Weighted clusters for a compass-type model on the J₁–J₂–J₃ triangular lattice, K = (1, 0.3, 0.3)

Spins 1/2 with Pauli matrices σ = (X, Y, Z) sit on the infinite J₁–J₂–J₃ triangular lattice. Its 2D cell has one site (A), and A(1,0) is A shifted by (1,0) cells. Each cell's nine bonds form three symmetry classes:
class 1, K₁ = 1: x-bonds A–A(1,0), A–A(0,1), A–A(1,−1) (first neighbours, making a connected net)
class 2, K₂ = 0.3: y-bonds A–A(1,1), A–A(2,−1), A–A(1,−2) (second neighbours, making separate nets)
class 3, K₃ = 0.3: x-bonds A–A(2,0), A–A(0,2), A–A(2,−2) (third neighbours, making separate nets)
H = Σ K σᵞᵢσᵞⱼ counts each bond once. Here γ is the bond's own axis. Bound the ground-state energy per site, e.

Bounds are rounded outwards (lower ones down, upper ones up). Unless stated otherwise, gaps and percentages come from the printed numbers.

Let k₁, k₂, k₃ be the means of ⟨σᵞσᵞ⟩ over each class. Then e = 3k₁ + 0.9 k₂ + 0.9 k₃. A site's half of its bonds splits by axis into anticommuting sums, with norms (3.9, 0.9) at A. Their squares add, so e ≥ −√(3.9² + 0.9²) ≥ −4.0025.

Any state bounds e from above. These repeat a unit along the given cell vectors, perhaps with commuting or disjoint gates on top, so that interval arithmetic can evaluate them on the infinite lattice.
optimized unit | repeated by | e ≤
six unentangled spins | (3,−3) (1,1) | −1.4 + 10⁻⁶
six spins with 54 commuting gates exp(−iθSᶻSᶻ), one a bond, in local axes | (3,−3) (1,1) | −1.4106
one 15-site cluster | (3,−3) (1,4) | −1.4058
one 15-site cluster joined by three 4-site gates | (3,−3) (1,4) | −1.4070

For Anderson's cluster bound, spread one cell's total couplings, 3 for k₁, 0.9 for k₂ and 0.9 for k₃, over the matching terms in a cluster, to make an operator W. Averaged over its symmetry copies, ⟨W⟩ = e in the ground state, so e ≥ λ for its lowest eigenvalue λ. The weights can be tuned, and other terms added with weights that cancel over equivalent places, since neither changes that average. These are six of 50 clusters tried with tuned weights, each the best trade-off of bound and simplicity in its size range, except II, picked as a weaker contrast:
I, A with four of its 18 neighbours: A, A(−1,0), A(0,−1), A(−1,1), A(1,0)
II, a 6-site simplex: A, A(0,1), A(2,0), A(1,1), A(1,−1), A(2,−1)
III, A with six of its 18 neighbours: A, A(1,0), A(−1,0), A(0,1), A(0,−1), A(1,−1), A(−1,1)
IV, A with eight of its 18 neighbours: A, A(−1,0), A(0,−1), A(−1,1), A(1,0), A(0,1), A(1,−1), A(−1,−1), A(−2,1)
V, a 5-site simplex with six of its 30 neighbours: A, A(1,0), A(−1,0), A(0,1), A(0,−1), A(1,−1), A(−1,1), A(2,−1), A(−2,1), A(1,−2), A(−1,2)
VI, A with twelve of its 18 neighbours: A, A(1,0), A(−1,0), A(0,1), A(0,−1), A(1,−1), A(−1,1), A(1,1), A(−1,−1), A(2,−1), A(−2,1), A(1,−2), A(−1,2)

The table has certified lower bounds on e, with the number of free weights in brackets. The gap is from a row's best bound to the best trial state's energy, relative to that energy's magnitude, 1.4106.
cluster | sites | bonds by class | equal weights | tuned weights | added pair terms | added four-site terms | gap | seconds
I | 5 | 6+3+1 | −2.9525 | −1.5253 (4) | −1.5250 (12) | −1.5249 (21) | 8.1% | 0.1
II | 6 | 6+6+3 | −3.9246 | none free | none free | none free | 178% | 0.2
III | 7 | 12+6+3 | −2.4421 | −1.5006 (1) | −1.5006 (3) | −1.5006 (6) | 6.4% | 0.4
IV | 9 | 16+9+7 | −1.6978 | −1.4852 (16) | −1.4842 (51) | not run | 5.2% | 1
V | 11 | 20+12+11 | −1.6909 | −1.4785 (11) | −1.4666 (36) | not run | 4.0% | 2
VI | 13 | 24+18+15 | −2.0738 | −1.4685 (5) | −1.4526 (15) | not run | 3.0% | 11
On VI, tuned weights close 91% of the gap from −2.0738 and added pair terms 2.4%. The 5 sites of I beat the 6 of II by 2.3997.

Number the sites of V from 1 to 11. Each row's terms share its weight evenly.
for | terms | equal weight | mean in a ground state of that W | tuned weight
k₁ | 1–2, 1–3, 1–4, 1–5 | 0.6 | −0.913 | 0.609
k₁ | 1–6, 1–7 | 0.3 | −0.908 | 0.376
k₁ | 2–4, 3–5 | 0.3 | 0.839 | 0.381
k₁ | 2–6, 3–7, 4–7, 5–6 | 0.6 | 0.834 | 0.656
k₁ | 2–8, 3–9, 4–11, 5–10 | 0.6 | −0.915 | 0.561
k₁ | 6–8, 6–10, 7–9, 7–11 | 0.6 | −0.909 | 0.417
k₂ | 1–8, 1–9, 1–10, 1–11 | 0.3 | −0.057 | 0.21
k₂ | 2–5, 3–4 | 0.15 | −0.216 | 0.195
k₂ | 2–7, 3–6, 4–6, 5–7 | 0.3 | −0.239 | 0.394
k₂ | 8–10, 9–11 | 0.15 | −0.091 | 0.101
k₃ | 2–3, 4–5 | 9/55 | 0.839 | 0.193
k₃ | 2–10, 3–11, 4–9, 5–8 | 18/55 | −0.915 | 0.244
k₃ | 2–11, 3–10, 4–8, 5–9 | 18/55 | −0.913 | 0.392
k₃ | 6–7 | 9/110 | 0.829 | 0.071
Equal weights let k₁ be −0.915 on 2–8 but 0.839 on the equivalent 2–4. Tuning gives these two terms the weights 0.14 and 0.19, and both means become −0.329 in a mixture of the tuned W's lowest states. With these rounded weights, interval Cholesky factorization proves W ≥ −1.4786, so e ≥ −1.4786. The table's −1.4785 comes from a separate certificate, with the weights tuned to seven decimals.

That optimum still tells apart operators that the lattice makes equivalent. Added terms equalize the sets (a) and (b) in turn, each the best of up to four tried, using six of the 25 further free weights.
set | added terms | mean just before its turn | weight
(a) | X₁X₈, X₁X₁₀, X₁X₉, X₁X₁₁ | 0.758 | −0.1
(a) | X₃X₄, X₂X₅ | 0.851 | 0.023
(a) | X₃X₆, X₄X₆, X₂X₇, X₅X₇ | 0.846 | 0.021
(a) | X₉X₁₁, X₈X₁₀ | 0.854 | 0.056
(b) | Z₁Z₈, Z₁Z₁₀, Z₁Z₉, Z₁Z₁₁ | 0.228 | −0.043
(b) | Z₃Z₄, Z₂Z₅ | 0.353 | 0.011
(b) | Z₃Z₆, Z₄Z₆, Z₂Z₇, Z₅Z₇ | 0.360 | 0.036
(b) | Z₉Z₁₁, Z₈Z₁₀ | 0.244 | −0.004
The 14 earlier weights are now 0.73, 0.399, 0.396, 0.656, 0.425, 0.394, 0.25, 0.181, 0.363, 0.106, 0.175, 0.314, 0.345, 0.066. With this rounding, W ≥ −1.4672, so e ≥ −1.4672, a gain of 0.0114. With unrounded weights, the two steps bring 73% and 27% of the gain. The table's −1.4666 comes from a separate certificate, with all 36 free weights tuned to seven decimals.

The best lower bound is the table's entry for VI with added pair terms, whose certificate isn't printed. So −1.4526 ≤ e ≤ −1.4106, which is 0.0106 to 0.0526 below the unentangled state's −1.4.
uncertified mean | optimum of cluster VI | best trial state | difference × coefficient in e
k₁ | −0.3292 | −0.3308 | −0.0048
k₂ | −0.1881 | −0.1340 | 0.0487
k₃ | −0.3283 | −0.3308 | −0.0023
The last column adds up to 0.0416, which differs from cluster VI's gap of 0.0420 owing to rounding.

Retuning cluster V, without added terms, at other values of K₂ gives these bounds, beside its uncertified means:
K₂ | e ≥ | k₁ | k₂ | k₃
−0.3 | −1.6906 | −0.32 | 0.49 | −0.32
−0.1 | −1.4206 | −0.33 | 0.42 | −0.33
0.1 | −1.3554 | −0.33 | −0.19 | −0.33
0.5 | −1.6149 | −0.32 | −0.24 | −0.32
0.7 | −1.7617 | −0.32 | −0.25 | −0.31
1.1 | −2.0786 | −0.30 | −0.27 | −0.30
Used as a trial state at another K₂, the original ground state has energy e + (3k₂)(K₂ − 0.3), which can't be below that row's bound. Since e ≤ −1.4106, K₂ = 1.1 gives k₂ ≥ (−2.0786 + 1.4106)/2.4 ≥ −0.279 and K₂ = 0.1 gives k₂ ≤ (−1.3554 + 1.4106)/(−0.6) ≤ −0.092.